The best shape of cluster for the t–J model on the Bernal bilayer of honeycomb lattices at n = 5/8

Spin-½ electrons move on an infinite two-dimensional lattice with sites A, B, C and D in each cell, and the operators c are projected so that no site is doubly occupied. Each cell's bonds, with the far end's cell offset in brackets, are of two types:
  α (in the layers): A–B, C–D, B–A(1,0), D–C(1,0), B–A(0,1), D–C(0,1), with t = 1, J = 0.5
  β (between the layers): B–C, with t = 0.5, J = 0.12
Coordination numbers are 3 for A and D, and 4 for B and C.

  H = Σ_bonds [−t T_ij + J(S_i·S_j − (1/4) n_i n_j)],

with T_ij = Σ_σ (c†_iσ c_jσ + h.c.), n_i = n_i↑ + n_i↓ and S_i the spin at i. There are n = 5/8 electrons per site, or 5/2 per cell, and e is the ground-state energy per site.

Which of these clusters of eight sites gives the highest lower bound on e? Sites are named by position, so B10 is site B of cell (1,0).
  (a) B01 C01 D01 B02 C02 B10 C10 A11
  (b) B01 C01 D01 B02 C02 C10 D10 C11
  (c) A01 B01 B02 C02 B10 A11 B11 A12
  (d) A00 B00 D00 A01 B01 C01 A10 C10
  (e) D01 D10 A11 B11 C11 D11 A12 A21
  (f) A01 B01 B10 C10 D10 A11 B11 C11
  (g) B01 C01 A02 B02 B10 A11 B11 A12
  (h) A00 B00 C00 A01 B01 A10 B10 A11
  (i) B00 C00 D00 A01 B01 A10 B10 A11

Bounds are rounded outwards (lower ones down, upper ones up). Gaps come from the printed numbers.

Averaging a ground state over the lattice's symmetries keeps its energy and gives equivalent terms equal means. The equivalent sites are A ~ D and B ~ C. So if a cluster operator h has the same total coefficient, for each type of term, as one cell of H − μ Σ n_i, then 4e − 2.5μ = ⟨h⟩, which is at least the lowest level λ of h over all sectors of particle number and Sᶻ. Each bound has its own best μ, and a cluster's means refer to a mixture of the lowest states of h with the right density. A cell has six α bonds and one β bond, so with the sites numbered as listed, equal weights are:
cluster | bonds | shape | weight of a bond (α, β) | of a site (A, B)
(a) | α 18 23 35 68, β 12 45 67 | path | 3/2, 1/3 | 1, 1/3
(b) | α 23 35 38 67 78, β 12 45 | tree | 6/5, 1/2 | 1, 1/3
(c) | α 12 26 38 56 67 78, β 34 | tree | 1, 1 | 2/3, 2/5
(d) | α 12 24 27 36 38 45, β 56 | tree | 1, 1 | 1/2, 1/2
(e) | α 15 25 34 47 48 56, β 45 | tree | 1, 1 | 1/3, 1
(f) | α 12 26 36 45 58 67, β 34 78 | 6-ring, two dangling sites | 1, 1/2 | 2/3, 2/5
(g) | α 13 16 34 48 56 67 78, β 12 | 6-ring, two dangling sites | 6/7, 1 | 2/3, 2/5
(h) | α 12 24 26 45 58 67 78, β 23 | 6-ring, two dangling sites | 6/7, 1 | 1/2, 1/2
(i) | α 14 16 23 45 58 67 78, β 12 | 6-ring, two dangling sites | 6/7, 1 | 1/2, 1/2

Upper bounds come from trial states. Uncorrelated sites, filled at random, have energy −39/512. A Fermi sea with one fixed spin direction on each site (a net spin of 0.31 per site) gives e ≤ −0.7148. Separate strips holding 6/7 of the bonds, in matrix-product states of bond dimension 120, give e ≤ −0.7741. A gap is the distance from a lower bound to −0.7741, relative to the energy −39/512 + 0.7741 ≈ 0.6979 gained over the uncorrelated sites.

Each bound is at its best μ. N lists the particle numbers in one optimal mixture, with uncertified probabilities.
cluster | equal weights | optimized weights | gap | N | seconds
(a) | −1.2787 | −1.2692 | 71% | 5 (0.74), 6 (0.26) | 0.8
(b) | −1.1430 | −1.0977 | 46% | 5 | 0.8
(c) | −1.1469 | −1.1065 | 48% | 4 (0.03), 5 (0.97) | 1
(d) | −1.1886 | −1.1144 | 49% | 4 (0.07), 5 (0.86), 6 (0.07) | 0.8
(e) | −1.0791 | −1.0791 | 44% | 4 (0.51), 6 (0.49) | 0.2
(f) | −1.1697 | −1.0862 | 45% | 4 (0.02), 5 (0.95), 6 (0.03) | 0.8
(g) | −1.0701 | −1.0366 | 38% | 5 | 1
(h) | −1.0638 | −1.0229 | 36% | 5 | 0.7
(i) | −1.1096 | −1.0644 | 42% | 4 (0.06), 5 (0.88), 6 (0.06) | 0.6

Cluster (h) is best either way. Reweighting helps (f) most, by 0.0835.

The weights of (a), at μ = −0.43, round to
  h = −3.2(T_18 + T_23)/2 − 2.8(T_35 + T_68)/2 − 0.48 T_12 − 0.02(T_45 + T_67)/2 + 3.13(S_1·S_8 + S_2·S_3)/2 − 0.13(S_3·S_5 + S_6·S_8)/2 + 0.09 S_1·S_2 + 0.03(S_4·S_5 + S_6·S_7)/2 + 0.83(n_1 n_8 + n_2 n_3)/2 − 1.58(n_3 n_5 + n_6 n_8)/2 + 0.02 n_1 n_2 − 0.05(n_4 n_5 + n_6 n_7)/2 + 0.86(n_3 + n_8)/2 + 0.13(n_1 + n_2)/2 + 0.03(n_4 + n_7)/2 + 0.7(n_5 + n_6)/2.
With 0, 1, 2, … electrons the lowest levels are about 0.00, −2.01, −3.71, −3.994, −4.002, −4.002, −4.001, −2.77, −1.43. The proved minimum gives e ≥ [−4.0021 − 0.43 × 2.5]/4 ≥ −1.2693. A separate certificate, not shown, has less rounded coefficients, and its own minimum over all particle numbers gives −1.2692.

The weights of (g), at μ = 0.34, round to
  h = −0.97 T_13 − 1.42 T_16 − 0.68 T_34 − 0.54 T_48 − 0.58 T_56 − 1.12 T_67 − 0.69 T_78 − 0.5 T_12 + 0.44 S_1·S_3 + 0.78 S_1·S_6 + 0.47 S_3·S_4 + 0.51 S_4·S_8 − 0.06 S_5·S_6 + 0.41 S_6·S_7 + 0.45 S_7·S_8 + 0.12 S_1·S_2 − 0.02 n_1 n_3 + 0.16 n_1 n_6 − 0.33 n_3 n_4 − 0.45 n_4 n_8 + 0.29 n_5 n_6 − 0.05 n_6 n_7 − 0.35 n_7 n_8 − 0.03 n_1 n_2 − 1.08 n_6 + 0.4 n_8 − 0.68 n_1 − 0.08 n_2 + 0.41 n_4 − 0.36 n_5 + 0.03 n_7.
The levels are about 0.00, −2.85, −4.19, −4.61, −4.948, −4.997, −4.986, −4.57, −3.61. The proved minimum gives e ≥ [−4.9971 + 0.34 × 2.5]/4 ≥ −1.0368. A separate certificate with less rounded coefficients gives −1.0366.

For (h), at μ = 0.29, h is the sum over rows of the coefficient times the average of the operators.
operators | equal share | mean at equal shares (uncertified) | optimized coefficient, rounded
T_ij on α bonds, total −6:
  T_12 | 1/7 | 0.65 | −0.92
  T_24, T_26 | 2/7 | 0.42 | −2.87
  T_45, T_67 | 2/7 | 0.68 | −1.14
  T_58, T_78 | 2/7 | 0.56 | −1.07
S_i·S_j on α bonds, total 3:
  S_1·S_2 | 1/7 | −0.17 | 0.01
  S_2·S_4, S_2·S_6 | 2/7 | −0.05 | 1.49
  S_4·S_5, S_6·S_7 | 2/7 | −0.11 | 0.84
  S_5·S_8, S_7·S_8 | 2/7 | −0.15 | 0.66
n_i n_j on α bonds, total −0.75:
  n_1 n_2 | 1/7 | 0.27 | 0.14
  n_2 n_4, n_2 n_6 | 2/7 | 0.32 | 0.1
  n_4 n_5, n_6 n_7 | 2/7 | 0.26 | −0.39
  n_5 n_8, n_7 n_8 | 2/7 | 0.31 | −0.6
n_i on A and D, total −0.58:
  n_1 | 1/4 | 0.63 | −0.38
  n_4, n_6 | 1/2 | 0.63 | −0.43
  n_8 | 1/4 | 0.65 | 0.23
n_i on B and C, total −0.58:
  n_2 | 1/4 | 0.58 | −1.06
  n_3 | 1/4 | 0.70 | −0.07
  n_5, n_7 | 1/2 | 0.59 | 0.55
The terms that leave no choice add −0.5 T_23 + 0.12 S_2·S_3 − 0.03 n_2 n_3.
The levels are about 0.00, −3.00, −4.10, −4.56, −4.789, −4.817, −4.791, −4.45, −3.34. The proved minimum gives e ≥ [−4.8171 + 0.29 × 2.5]/4 ≥ −1.0231. A separate certificate with less rounded coefficients gives −1.0229. Equal weights let ⟨T_45⟩ exceed ⟨T_24⟩ by 0.26, and the optimum brings both to about 0.55.

The gap 0.2488 of (h) splits among the terms of H by the difference of their uncertified means:
term | coefficient per site | mean in the bound | in the best trial state | part of the gap
T_ij on α bonds | −1.5 | 0.553 | 0.417 | 0.204
T_ij on β bonds | −0.125 | 0.408 | 0.254 | 0.019
S_i·S_j on α bonds | 0.75 | −0.102 | −0.065 | 0.028
n_i n_j on α bonds | −0.1875 | 0.322 | 0.342 | −0.004
S_i·S_j on β bonds | 0.03 | −0.085 | −0.024 | 0.002
n_i n_j on β bonds | −0.0075 | 0.336 | 0.361 | −0.0002

Two shapes can share H, each adding its own λ. Pairing (h) with (a), (b), (c), (d), (e), (f), (g) or (i) gains nothing at this precision.

Result: −1.0229 ≤ e ≤ −0.7741, a gap of 36%. The lower bound comes from the separate certificate for cluster (h). The best mean-field energy found, −0.7148, is too high by 0.0593 to 0.3081.

With J tripled, the optimized bounds become (a) −1.6870, (b) −1.4622, (c) −1.4716, (d) −1.4817, (e) −1.4714, (f) −1.4459, (g) −1.3754, (h) −1.3567 and (i) −1.4022, so the lead is unchanged.